The low levels of He₃H₆¹¹⁺ as a piece of the square lattice

Nuclei 1–9, of charges 2, 1, 1, 1, 2, 1, 1, 1, 2, are fixed in the xy plane at (0,1), (1,0), (1,1), (2,1), (3,1), (4,1), (5,1), (5,2) and (6,1), in units of 0.8. An electron in ℝ³, at distances r₁, …, r₉ from them, has H = −½Δ − 2/r₁ − 1/r₂ − 1/r₃ − 1/r₄ − 2/r₅ − 1/r₆ − 1/r₇ − 1/r₈ − 2/r₉ in atomic units. Which levels lie below −4.65125, and in what order?

Bounds are rounded outwards (lower ones down, upper ones up). Gaps come from the printed bounds.

The point group C₂h makes the sites within {1,9}, {2,8}, {3,7} and {4,6} equivalent. Its 4 symmetry sectors are named here by a function that belongs to each, about the centroid, (s) being the invariant one. The second level of (s) is called 2(s). One s orbital on each of the 9 sites spans 5×(s) and 4×(x), and the 27 p orbitals span 8×(s), 10×(x), 5×(z) and 4×(xz).

The table gives the distances Rᵢⱼ and, from their unrounded values, the potential of the other charges Zⱼ and ⟨H⟩ (rounded up) in each nucleus's own 1s orbital.
site | to 1,9 | to 2,8 | to 3,7 | to 4,6 | to 5 | Σ Zⱼ/Rᵢⱼ | 1s energy
1 | 4.8 | 1.13, 4.08 | 0.8, 4 | 1.6, 3.2 | 2.4 | 4.82 | −6.64
2 | 1.13, 4.08 | 3.58 | 0.8, 3.30 | 1.13, 2.53 | 1.79 | 6.49 | −5.84
3 | 0.8, 4 | 0.8, 3.30 | 3.2 | 0.8, 2.4 | 1.6 | 7.78 | −6.31
4 | 1.6, 3.2 | 1.13, 2.53 | 0.8, 2.4 | 1.6 | 0.8 | 7.95 | −6.66
5 | 2.4 (×2) | 1.79 (×2) | 1.6 (×2) | 0.8 (×2) | – | 6.53 | −8.25

By Birman–Schwinger, the levels below −(3.05)²/2 are as many as the eigenvalues above 3.05 of Σ ZᵢPᵢₙ/n, where Zᵢ is site i's charge and Pᵢₙ projects on its shell n of Sturmians (hydrogen orbitals with exponent 3.05) in the inner product of −½Δ + 4.65125. Past shell N, replacing 1/n by 0 can only lower that count, and by 1/(N+1) only raise it. The larger count is finite once 12/(N+1) < 3.05, from N = 3 on. Interval arithmetic gives these numbers of levels in each sector, and of states in all:
N | (s) | (x) | (z) | (xz) | states | time
2 | ≥1 | ≥0 | ≥0 | ≥0 | ≥1 | 10 ms
3 | 1–26 | 1–24 | 0–12 | 0–10 | 2–72 | 40 ms
4 | 2–8 | 1–7 | 0–2 | 0–2 | 3–19 | 50 ms
6 | 2–5 | 3–5 | 1 | 0–1 | 6–12 | 0.2 s
8 | 3–4 | 3–4 | 1 | 0–1 | 7–10 | 0.5 s
10 | 4 | 3 | 1 | 1 | 9 | 2.1 s
So exactly 9 states, not counting spin, lie below −4.65125.

Moving the exponent from 3.05 until a count changes encloses each level E.
level | N=4 (0.3 s) | N=6 (0.5 s) | N=10 (8.1 s) | functions | last gap/(−E)
1(s) | [−9.59, −6.72] | [−8.78, −7.88] | [−8.59, −8.48] | 990 | 1%
2(s) | [−9.17, −5.33] | [−7.96, −6.09] | [−7.42, −7.07] | 990 | 5%
3(s) | [−7.62, −3.48] | [−6.32, −4.29] | [−5.64, −5.14] | 990 | 10%
4(s) | [−6.35, −3.09] | [−5.43, −4.05] | [−5.09, −4.84] | 990 | 5%
1(x) | [−9.25, −5.99] | [−8.17, −6.67] | [−7.75, −7.53] | 990 | 3%
2(x) | [−7.96, −4.12] | [−6.89, −5.08] | [−6.36, −5.93] | 990 | 7%
3(x) | [−6.59, −4.07] | [−5.76, −5.00] | [−5.574, −5.505] | 990 | 1%
1(z) | [−6.01, −4.00] | [−5.50, −4.99] | [−5.404, −5.370] | 745 | 0.6%
1(xz) | [−5.75, −3.17] | [−5.03, −4.00] | [−4.805, −4.715] | 740 | 2%
Of 27 pairs of levels in different sectors, these columns order 4, 12 and 25. N = 10 proves 1(s) < 1(x) < 2(s) < 2(x) < (3(s), 3(x), 1(z), not fully ordered) < 4(s) < 1(xz).

The counts are also what Lehmann's method needs. If (H−λ)(H+4.65125) is negative on the span of m independent trial functions of a sector, the top m of its counted levels lie above λ. With Ritz's upper bounds, even-tempered s, p, d and f Gaussians of that symmetry give
1(s) in [−8.551948, −8.551931], 2(s) in [−7.323495, −7.323468], 3(s) in [−5.472880, −5.472797] and 4(s) in [−5.04019, −5.04001] (489 functions, 67 s);
1(x) in [−7.689086, −7.689070], 2(x) in [−6.233869, −6.233831] and 3(x) in [−5.558799, −5.558719] (474 functions, 69 s);
1(z) in [−5.39832, −5.39808] (207 functions, 37 s).
Taking the better of each pair of bounds, 1(s) < 1(x) < 2(s) < 2(x) < 3(x) < 3(s) < 1(z) < 4(s) < 1(xz).

The first excitation, to 1(x), costs between 0.862 and 0.863.

With all lengths times 0.5, N = 10 gives 1(s) in [−14.214, −14.171], 1(x) in [−12.321, −12.233], 2(s) in [−10.43, −10.26], 2(x) in [−8.439, −8.412], 3(x) in [−7.44, −7.23], 3(s) in [−7.013, −6.942], 1(z) in [−8.221, −8.207], 4(s) in [−6.571, −6.520] and 1(xz) in [−6.632, −6.594]. So on the way 3(x) crosses 1(z), 3(s) crosses 1(z) and 4(s) crosses 1(xz).